Frenkel–Kontorova chain in the potential 0.3(1 − cos x) + 0.8(1 − cos 3x)

An infinite classical chain has atoms at real positions xᵢ, measured as phases of the substrate (radians in H), and H = Σ [W(xᵢ₊₁ − xᵢ) + V(xᵢ)], with W(d) = (d − a)²/2 and V(x) = 0.3(1 − cos x) + 0.8(1 − cos 3x). Bound the least energy per site, E₀, over all configurations and mean spacings, for a = 50°, 70°, 90°, 125°, 135° and 165°.

Bounds are rounded outwards (lower ones down, upper ones up). Gaps come from the printed bounds.

Give the link from x to y the energy W(y − x) + (V(x) + V(y))/2 + u(y) − u(x). For any bounded u the last two terms telescope, so the cheapest link bounds E₀ from below. The symmetry (x, y) → (−y, −x) allows an odd u, so take u = Σ bₘ sin mx, with m = 1 to n. A linear program chooses the bₘ, and interval arithmetic on a refined grid, with a bound on the curvature between its points, proves each minimum. By periodicity only |y − x − a| ≤ π matters.

For a = 50°, the trial state, from a search of periodic ones, has every x = 0°. It gives E₀ ≤ 0.38078, while states with mean steps of 51.4° and 60° lie 62% and 68% higher (such comparisons use unrounded energies, and omit rivals with periods over 7 sites, which can lie closer or slightly lower). With u = 0 a cheapest link runs from about −9° to 9°, and changes sin x by 0.31, which a chain cannot do on average. Percentages are relative to the upper bound.

n | bₘ | lower bound | gap
0 | – | 0.246 | 35%
1 | 0.41 | 0.3433 | 9.8%
2 | 0.569, 0.145 | 0.38073 | 0.013%

For a = 70°, the trial state takes x = 11.9°, 119.7°, 240.3°, 348.1° and repeats 360° further on, a mean step of 90°. It gives E₀ ≤ 0.59034, while states with mean steps of 72° and 102.9° lie 3.6% and 6.4% higher. With u = 0 a cheapest link runs from about 8° to 109°, and changes sin x by 0.81.

n | bₘ | lower bound | gap
0 | – | 0.445 | 25%
1 | 0.12 | 0.5310 | 10%
2 | 0.1280, 0.0066 | 0.5392 | 8.7%
3 | 0.287, 0.146, −0.108 | 0.58333 | 1.2%
5 | not listed | 0.59017 | 0.029%

For a = 90°, the trial state takes x = 0°, 118.5°, 241.5° and repeats 360° further on, a mean step of 120°. It gives E₀ ≤ 0.43484, while states with mean steps of 102.9° and 90° lie 12% and 22% higher. With u = 0 a cheapest link runs from about 5° to 113°, and changes sin x by 0.83. A step is skipped if the linear program's unrounded optimum gains under 0.1% on the step before.

n | bₘ | lower bound | gap
0 | – | 0.298 | 31%
1 | 0.105 | 0.3844 | 12%
2 | – | gains under 0.1% | –
3 | 0.0667, −0.0190, −0.1752 | 0.43481 | 0.0069%

For a = 125°, the trial state takes x = 0°, 118.5°, 241.5° and repeats 360° further on, a mean step of 120°. It gives E₀ ≤ 0.30157, while states with mean steps of 102.9° and 144° lie 79% and 97% higher. With u = 0 a cheapest link runs from about −119° to 1°, and changes sin x by 0.89.

n | bₘ | lower bound | gap
0 | – | 0.2275 | 25%
1 | 0.082 | 0.29981 | 0.58%
2 | 0.0634, −0.0199 | 0.30024 | 0.44%
3 | 0.0663, −0.0194, 0.0288 | 0.30151 | 0.020%

For a = 135°, the trial state takes x = 118.5°, 241.5°, 360° and repeats 360° further on, a mean step of 120°. It gives E₀ ≤ 0.33204, while states with mean steps of 144° and 102.9° lie 67% and 87% higher. With u = 0 a cheapest link runs from about −121° to 3°, and changes sin x by 0.91.

n | bₘ | lower bound | gap
0 | – | 0.2513 | 24%
1 | 0.076 | 0.3194 | 3.8%
2 | 0.0580, −0.0205 | 0.3198 | 3.7%
3 | 0.0662, −0.0196, 0.0871 | 0.33198 | 0.018%

For a = 165°, the trial state takes x = 118.5°, 241.5°, 360° and repeats 360° further on, a mean step of 120°. It gives E₀ ≤ 0.60619, while states with mean steps of 144° and 154.3° lie 0.25% and 0.49% higher. With u = 0 a cheapest link runs from about −127° to 8°, and changes sin x by 0.94.

n | bₘ | lower bound | gap
0 | – | 0.439 | 28%
1 | 0.06 | 0.492 | 19%
2 | 0.041, −0.025 | 0.495 | 18%
3 | 0.020, −0.062, 0.126 | 0.5742 | 5.3%
5 | not listed | 0.5850 | 3.5%
8 | not listed | 0.60355 | 0.44%

The lower bounds took 5 s.